A local energy with a node for a quadratic-plus-quartic potential in three dimensions

(a) A particle in three dimensions has H = −∇² + V with V = r⁴ + r²/4 (ħ²/2m = 1). E₀ < E₁ < … are its levels among radial states. Bound the excited level E₁.
(b) As in (a), with V = r⁴ + r².
(c) As in (a), with V = r⁴ + 2r².

Bounds are rounded outwards (lower ones down, upper ones up). Gaps and percentages come from the rounded numbers as printed.

(a) Here ∇²ψ = ψ″ + 2ψ′/r, with weight r².

Let ξ = P exp(−∫W dr) have one node. States that vanish at ξ's node form a subspace of codimension one, on which Barta's argument works on each side, so E₁ ≥ inf U with U = Hξ/ξ = V + div W − W² + (2WP′ − ∇²P)/P and div W = W′ + 2W/r. W is chosen to cancel the pole, and primes mean d/dr.

Take P = r² − 3/4 and W = 2r. Then
  2WP′ − ∇²P = 8r² − 6 = 8(r² − 3/4)
  V + div W − W² = r⁴ − 15r²/4 + 6
  U = r⁴ − 15r²/4 + 14
  U − 671/64 = r⁴ − 15r²/4 + 225/64 = (r² − 15/8)² ≥ 0
so E₁ ≥ 671/64 > 10.48.

Upper bound. The eigenvalues of H on any two-dimensional subspace, its Ritz values, lie above E₀ and E₁ in turn. Take φ = e^(−r²) and the orthogonal χ = (r² − 3/4)φ. Matrix elements are taken as (g, Hh) = ∫(g′h′ + Vgh). Averaging over the normalized φ², ⟨rⁿ⁺²⟩/⟨rⁿ⟩ = (n + 3)/4, so ⟨r²⟩ = 3/4, ⟨r⁴⟩ = 15/16, ⟨r⁶⟩ = 105/64 and ⟨r⁸⟩ = 945/256. Then
  (φ, Hφ) = ⟨r⁴ + 17r²/4⟩ = 15/16 + 51/16 = 33/8
  (φ, Hχ) = ⟨r⁶ + 7r⁴/2 − 115r²/16⟩ = 105/64 + 105/32 − 345/64 = −15/32
  (χ, Hχ) = ⟨r⁸ + 11r⁶/4 − 221r⁴/16 + 793r²/64⟩ = 945/256 + 1155/256 − 3315/256 + 2379/256 = 291/64
  ‖χ‖² = ⟨r⁴ − 3r²/2 + 9/16⟩ = 15/16 − 9/8 + 9/16 = 3/8
The Ritz values solve (E − 33/8)(E − 97/8) = 75/128, so E₀ ≤ 65/8 − √(4² + 75/128) = 65/8 − √4246/16 < 4.06 and E₁ ≤ 65/8 + √(4² + 75/128) = 65/8 + √4246/16 < 12.20.

So 10.48 ≤ E₁ ≤ 12.20, a gap of 21% of the spacing E₁ − E₀ (8.01). Numerically (uncertified) E₁ ≈ 12.031. On the same scale the lower bound misses it by 19%, and the upper by 2.1%.

(b) Take P = r² − 2/3 and W = 9r/4. Then
  2WP′ − ∇²P = 9r² − 6 = 9(r² − 2/3)
  V + div W − W² = r⁴ − 65r²/16 + 27/4
  U = r⁴ − 65r²/16 + 63/4
  U − 58/5 = r⁴ − 65r²/16 + 83/20 = (r² − 65/32)² + 123/5120 ≥ 0
so E₁ ≥ 58/5 = 11.6.

Upper bound. Take φ = e^(−7r²/6) and the orthogonal χ = (r² − 9/14)φ. Averaging over the normalized φ², ⟨rⁿ⁺²⟩/⟨rⁿ⟩ = 3(n + 3)/14, so ⟨r²⟩ = 9/14, ⟨r⁴⟩ = 135/196, ⟨r⁶⟩ = 405/392 and ⟨r⁸⟩ = 10935/5488. Then
  (φ, Hφ) = ⟨r⁴ + 58r²/9⟩ = 135/196 + 29/7 = 947/196
  (φ, Hχ) = ⟨r⁶ + 731r⁴/126 − 185r²/21⟩ = 405/392 + 10965/2744 − 555/98 = −435/686
  (χ, Hχ) = ⟨r⁸ + 325r⁶/63 − 10117r⁴/588 + 1241r²/98⟩ = 10935/5488 + 14625/2744 − 455265/38416 + 11169/1372 = 69381/19208
  ‖χ‖² = ⟨r⁴ − 9r²/7 + 81/196⟩ = 135/196 − 81/98 + 81/196 = 27/98
The Ritz values solve (E − 947/196)(E − 7709/588) = 21025/14406, so E₀ ≤ 5275/588 − √((1217/294)² + 21025/14406) < 4.66 and E₁ ≤ 5275/588 + √((1217/294)² + 21025/14406) < 13.29.

So 11.60 ≤ E₁ ≤ 13.29, a gap of 20% of the spacing E₁ − E₀ (8.51). Numerically (uncertified) E₁ ≈ 13.157. On the same scale the lower bound misses it by 18%, and the upper by 1.6%.

(c) Take P = r² − 2/3 and W = 9r/4. Then
  2WP′ − ∇²P = 9r² − 6 = 9(r² − 2/3)
  V + div W − W² = r⁴ − 49r²/16 + 27/4
  U = r⁴ − 49r²/16 + 63/4
  U − 67/5 = r⁴ − 49r²/16 + 47/20 = (r² − 49/32)² + 27/5120 ≥ 0
so E₁ ≥ 67/5 = 13.4.

Upper bound. Take φ = e^(−5r²/4) and the orthogonal χ = (r² − 3/5)φ. Averaging over the normalized φ², ⟨rⁿ⁺²⟩/⟨rⁿ⟩ = (n + 3)/5, so ⟨r²⟩ = 3/5, ⟨r⁴⟩ = 3/5, ⟨r⁶⟩ = 21/25 and ⟨r⁸⟩ = 189/125. Then
  (φ, Hφ) = ⟨r⁴ + 33r²/4⟩ = 3/5 + 99/20 = 111/20
  (φ, Hχ) = ⟨r⁶ + 153r⁴/20 − 199r²/20⟩ = 21/25 + 459/100 − 597/100 = −27/50
  (χ, Hχ) = ⟨r⁸ + 141r⁶/20 − 977r⁴/50 + 1297r²/100⟩ = 189/125 + 2961/500 − 2931/250 + 3891/500 = 873/250
  ‖χ‖² = ⟨r⁴ − 6r²/5 + 9/25⟩ = 3/5 − 18/25 + 9/25 = 6/25
The Ritz values solve (E − 111/20)(E − 291/20) = 243/200, so E₀ ≤ 201/20 − √((9/2)² + 243/200) < 5.42 and E₁ ≤ 201/20 + √((9/2)² + 243/200) < 14.69.

So 13.40 ≤ E₁ ≤ 14.69, a gap of 14% of the spacing E₁ − E₀ (9.17). Numerically (uncertified) E₁ ≈ 14.583. On the same scale the lower bound misses it by 13%, and the upper by 1.2%.